Relaxation rate of a kinetically constrained spin chain

In equilibrium the sites of an infinite chain independently hold 0 or 1, with probabilities 1/4 and 3/4. Site i is redrawn at rate 1 in the surroundings 0·01, 0·10, 0·11, 1·00, 1·01, 1·11 (the dot is site i), and is frozen otherwise. Bound the generator's gap Δ.

All bounds are rounded outwards (lower ones down, upper ones up). The percentage width comes from the printed bounds, as does the percentage after “at least”, which is rounded down.

Minus the generator is H = Σhᵢ, where hᵢ = g(1 − average over site i), and the rate g depends on the context, which is written with a dot for that site. A site with 11 on its right is always mobile, so that string can spread to free any site, and only constants are invariant.

On 2 free sites (in parentheses) between fixed ones, the nonzero blocks of H are
0(00,01,10,11)01: [[3,−3,0,0], [−1,4,0,−3], [0,0,3,−3], [0,−1,−1,2]]/4, eigenvalues 0, 1/2, 1, 3/2
0(00,01,10,11)10 (and 2 more with this spectrum): [[6,−3,−3,0], [−1,4,0,−3], [−1,0,1,0], [0,−1,0,1]]/4, characteristic polynomial x(x − 1)(4x² − 8x + 1), eigenvalues 0, (2 − √3)/2, 1, (2 + √3)/2
0(00,01,10,11)11 (and 1 more with this spectrum): [[6,−3,−3,0], [−1,4,0,−3], [−1,0,4,−3], [0,−1,−1,2]]/4, eigenvalues 0, 1 (×2), 2
0(01,10,11)00: [[3,0,−3], [0,3,−3], [−1,−1,2]]/4, eigenvalues 0, 3/4, 5/4
1(00,10,11)00: [[3,−3,0], [−1,4,−3], [0,−1,1]]/4, characteristic polynomial x(16x² − 32x + 13), eigenvalues 0, (4 − √3)/4, (4 + √3)/4

On 3 free sites, the slowest blocks of H are
0(001,010,011,100,101,110,111)00: [[6,0,−3,0,−3,0,0], [0,6,−3,0,0,−3,0], [−1,−1,5,0,0,0,−3], [0,0,0,3,0,−3,0], [−1,0,0,0,1,0,0], [0,−1,0,−1,0,5,−3], [0,0,−1,0,0,−1,2]]/4, characteristic polynomial x(x − 1)(512x⁵ − 3072x⁴ + 6624x³ − 6112x² + 2184x − 189), eigenvalues 0, 0.124, 0.580, 1, 1.30, …
1(000,001,010,011,100,101,110,111)00: [[3,0,0,0,−3,0,0,0], [0,6,0,−3,0,−3,0,0], [0,0,3,−3,0,0,0,0], [0,−1,−1,5,0,0,0,−3], [−1,0,0,0,4,0,−3,0], [0,−1,0,0,0,1,0,0], [0,0,0,0,−1,0,4,−3], [0,0,0,−1,0,0,−1,2]]/4, characteristic polynomial x(x − 1)(256x⁶ − 1536x⁵ + 3472x⁴ − 3672x³ + 1840x² − 399x + 27), eigenvalues 0, 0.120, 0.357, 0.578, 1, …

A short certificate, checked exactly, is M = 0.4{h₁,h₂} + 0.3{h₂,h₃} + 0.3{h₃,h₄} + 0.4{h₁,h₃} + 0.6{h₂,h₄} + {h₁,h₄} + ΣᵢΣ_P aᵢ(P) Pᵢ ≥ 0, where h = ΣP, with one projector P for each context:
context | a₁, a₂, a₃, a₄ | 1 − Σa
0·01 | 0, 0.35, 0.3, 0.24 | 0.11
0·10 | 0, 0.2, 0.4, 0.29 | 0.11
0·11 | 0.2, 0.2, 0.4, 0.09 | 0.11
1·00 | 0.2, 0.3, 0.3, 0.09 | 0.11
1·01 | 0.15, 0.3, 0.4, 0.04 | 0.11
1·11 | 0.2, 0.65, 0.04, 0 | 0.11
The anticommutators have total weight 1 at each distance up to 3, as in H², and farther terms commute and have products ≥ 0. So the translates of M add up to at most H² − 0.11H, and Δ ≥ 0.11.

Upper bounds. A test function Σₓe^(ikx)uₓ gives Δ ≤ f/S, its Dirichlet form over its variance, per site. Below, [w] is 1 where the string w occurs and 0 elsewhere. For u = [010] at k = π, f sums probability × rate × |change|² over one direction of each move that contributes: 0(1→0)01 9/256 × 1/4 × 1; 0(1→0)10 9/256 × 1/4 × 1; 01(1→0)0 9/256 × 1/4 × 1; 01(1→0)11 81/1024 × 1/4 × 1. S is the Fourier sum of the covariances at all distances, and both come from unrounded values. The best few distinct bounds from each length of string, with k the best multiple of π/2 or π/3 for each u:
u | mean | covariance at distance 0, 1, … | k | S | f | Δ ≤
[0] | 1/4 | 3/16 | 0 | 3/16 | 81/512 | 27/32
[01] | 3/16 | 39/256, −9/256 | π | 57/256 | 117/512 | 39/38
[11] | 9/16 | 63/256, 27/256 | 0 | 117/256 | 99/256 | 11/13
[010] | 3/64 | 183/4096, −9/4096, 27/4096 | π | 255/4096 | 189/4096 | 63/85
[110] | 9/64 | 495/4096, −81/4096, −81/4096 | π/2 | 657/4096 | 531/4096 | 59/73
[1010] | 9/256 | 0.0339, −81/65536, 351/65536, −81/65536 | π | 3249/65536 | 1395/32768 | 310/361
[01010] | 9/1024 | 0.00871, −0.0000772, 0.00157, −0.0000772, … | π | 0.01263 | 765/65536 | 0.925
[101010] | 27/4096 | 0.00655, −0.0000435, 0.00119, −0.0000435, … | π | 0.00957 | 0.00999 | 1.05
Optimizing u on 2, 3, 7, 9 sites (2, 4, 64, 256 parameters, 0.3 s) gives Δ ≤ 0.830, 0.677, 0.589, 0.587 at k = 0, π, 11π/24, 11π/24.

Lower bounds. Let εₘ be the least nonzero level of m consecutive terms with the worst fixed boundary. Terms more than 2 apart commute, so their products are ≥ 0, and ‖h‖ ≤ 1. Squaring the block and adding its translates, as Knabe did, then gives Δ ≥ (mεₘ − 2²)/(m − 2), which no length below makes positive. More flexibly, a semidefinite program makes Σᵢⱼhᵢhⱼ/(m − |i − j|) − γΣhᵢ/m + Y⊗1 − 1⊗Y ≥ 0 on the block, where Y acts on the excited states of m − 1 terms, within each class of strings that they connect. Over all translates Y cancels and only distant products are missing, so H² ≥ γH and Δ ≥ γ.
m | largest matrix | εₘ ≥ | that boundary | unknowns in Y | γ | seconds
3 | 8 | 0.1195 | 1…00 | 42 | 0.0397 | 0.04
4 | 16 | 0.1205 | 1…00 | 217 | 0.166 | 0.06
5 | 32 | 0.1204 | 1…00 | 945 | 0.169 | 0.4
6 | 64 | 0.1203 | 1…00 | 3937 | 0.169 | 11
7 | 128 | 0.1203 | 1…00 | – | not run | 0.06
8 | 256 | 0.1203 | 1…00 | – | not run | 0.3

What mattered at m = 5. Each version of that inequality is limited by a worst block state (uncertified), whose products at distance 0, 1, … add up to about the best γ, in units of its energy. With Y = 0 it has <1, 1, 49, 47, 3% of its energy on successive terms, whereas Y forces equal shares.
version | % of its energy in the leading contexts | products by distance | γ
Y = 0 | 0·10: 47, 1·01: 25, 1·11: 11, 0·01: 8, the rest: 9 | 1.000, −1.068, −0.044, 0.008, ≈0 | none
no products beyond distance 2 | 1·00: 85, 1·11: 10, 0·11: 2, 0·10: 2, the rest: 1 | 1.000, −0.752, −0.145 | 0.103
full | 1·00: 97, 1·11: 1, 0·10: 1, the rest: 1 | 1.000, −0.829, −0.025, 0.023, 0.001 | 0.169

So 0.169 ≤ Δ ≤ 0.587, a width of 71% of the upper bound. The level ε₈ ≤ 0.1204, with ≈0, ≈0, <1, <1, 1, 48, 49, 2% of its energy on successive terms, lies at least 28% below Δ: the ends put it inside the bulk gap.